Lowest level of a polyomino of 14 squares with hard, free and attractive walls

· · A · ·
B C D E F
G H I J ·
K L M · ·
· N · · ·

In the union of these 14 unit squares, a particle has the energy ∫|∇ψ|² + ∮αψ², so that ∂ψ/∂n + αψ = 0 on the boundary. Here α = −1.5 along the bottom of M and the bottom of J; α = 0 (free, or Neumann) along the left of BGK, the right of N and the right of J; and α = ∞ (hard, ψ = 0) on every other wall. Bound the lowest eigenvalue λ, in the continuum, and decide its sign. How does λ respond to a change of one wall?

Bounds are rounded outwards (lower ones down, upper ones up). Gaps come from the printed numbers.

Along a straight run of squares, the energy per unit probability is at least the lowest level of an interval with the same length and end coefficients.

direction | runs | length | α at the ends | level ≥
along x | A | 1 | ∞, ∞ | 9.869
along x | BCDEF | 5 | 0, ∞ | 0.098
along x | GHIJ | 4 | 0, 0 | 0
along x | KLM | 3 | 0, ∞ | 0.274
along x | N | 1 | 0, ∞ | 2.467
along y | ADIM | 4 | −1.5, ∞ | −2.250
along y | BGK | 3 | ∞, ∞ | 1.096
along y | CHLN | 4 | ∞, ∞ | 0.616
along y | EJ | 2 | −1.5, ∞ | −2.228
along y | F | 1 | ∞, ∞ | 9.869

No square's two runs are cheaper than I's, so slicing gives λ ≥ −2.25.

From above, try a piecewise bilinear ψ with these corner values:

 ·  ·  0  0  ·  ·
 0  0  0  0  0  0
 1  1  1  3  0  0
 1  1  1  0 17  ·
 0  0  1  0  ·  ·
 ·  0  0  ·  ·  ·

Summed over A to N, ∫|∇ψ|² = (0 + 6 + 6 + 34 + 36 + 0 + 0 + 0 + 24 + 988 + 6 + 4 + 6 + 4)/6 = 557/3 and ∫ψ² = (0 + 12 + 12 + 52 + 36 + 0 + 36 + 36 + 66 + 1294 + 12 + 22 + 12 + 4)/36 = 797/18. The integral of ψ² is 290/3 where α = −1.5. So λ ≤ 732/797 ≤ 0.9185.

Hersch's method gives each shared edge its own number p, and adds p∫ψ² over that edge to the energy on one side and −p∫ψ² on the other, which changes nothing in total. Each square then separates into intervals with these Robin coefficients at their ends (α at walls), and λ is at least the lowest square's level. The table gives each interval's two coefficients and its ground state, with rounded constants and coordinates measured within the square, and adds up the exact levels, each rounded down.

square | x ends: ground state | y ends: ground state | level ≥
A | (∞, ∞): sin(πx) | (−3.3, ∞): sinh(3.29(1−y)) | 9.869 − 10.830 = −0.961
B | (0, −1.1): cosh(1.28x) | (−0.8, ∞): sin(0.759(1−y)) | −1.647 + 0.576 = −1.071
C | (1.1, −1.7): cosh(1.72x + 0.75) | (−0.2, ∞): sin(1.43(1−y)) | −2.973 + 2.050 = −0.923
D | (1.7, −0.4): sin(0.655x + 0.37) | (−1.3, 3.3): sinh(1.19(1−y) + 0.38) | 0.428 − 1.422 = −0.994
E | (0.4, 3.3): sin(1.43(1−x) + 0.41) | (−1.8, ∞): sinh(1.68(1−y)) | 2.054 − 2.819 = −0.765
F | (−3.3, ∞): sinh(3.29(1−x)) | (∞, ∞): sin(πy) | −10.830 + 9.869 = −0.961
G | (0, −1.3): cosh(1.45x) | (0.4, 0.8): cos(1.03y − 0.37) | −2.106 + 1.061 = −1.045
H | (1.3, −1.1): sinh(1.08x + 1.2) | (−0.1, 0.2): cos(0.278y + 0.35) | −1.159 + 0.077 = −1.082
I | (1.1, −1.9): cosh(1.92x + 0.65) | (2.2, 1.3): cos(1.62y − 0.94) | −3.696 + 2.608 = −1.088
J | (1.9, 0): cos(1.06(1−x)) | (−1.5, 1.8): sinh(1.49(1−y) + 1.2) | 1.126 − 2.207 = −1.081
K | (0, −1.5): cosh(1.62x) | (∞, −0.4): sin(1.26y) | −2.631 + 1.598 = −1.033
L | (1.5, −1.5): exp(1.5x) | (1.9, 0.1): sin(1.12y + 0.53) | −2.250 + 1.265 = −0.985
M | (1.5, ∞): sin(2.17(1−x)) | (−1.5, −2.2): cosh(2.38y − 0.74) | 4.728 − 5.642 = −0.914
N | (∞, 0): sin(πx/2) | (∞, −1.9): sinh(1.80y) | 2.467 − 3.236 = −0.769

Hence λ ≥ −1.088, set by I. Subdividing tightens this. Each row below uses the optimal p on its grid for the lower bound, and Rayleigh–Ritz with piecewise biquadratic functions for the upper one. The best trial state's kinetic energy is 3.70. Graded parts grow as 1:3:5:… from both ends.

parts per side | numbers p | functions | lower | upper | gap/kinetic energy | time
1 | 18 | 48 | −1.068 | −0.107 | 26% | 8 ms
2 equal | 92 | 210 | −0.925 | −0.287 | 17% | 20 ms
4 graded | 408 | 870 | −0.737 | −0.440 | 8.0% | 50 ms
8 graded | 1712 | 3534 | −0.629 | −0.498 | 3.5% | 0.2 s
16 graded | 7008 | 14238 | −0.577 | −0.520 | 1.5% | 0.8 s

The attraction pulls λ below zero, which row 1 above is the first to prove.

With a single wall changed, the same two methods give these enclosures of λ, for seven of the 16 walls.

wall | α | lower | upper
bottom of J | −1.5 → 0 | 0.970 | 0.985
bottom of M | −1.5 → 0 | −0.591 | −0.511
right of J | 0 → ∞ | 0.983 | 0.998
right of N | 0 → ∞ | −0.592 | −0.512
left of BGK | 0 → ∞ | −0.593 | −0.513
right of A | ∞ → 0 | −0.595 | −0.514
bottom of F | ∞ → 0 | −0.675 | −0.614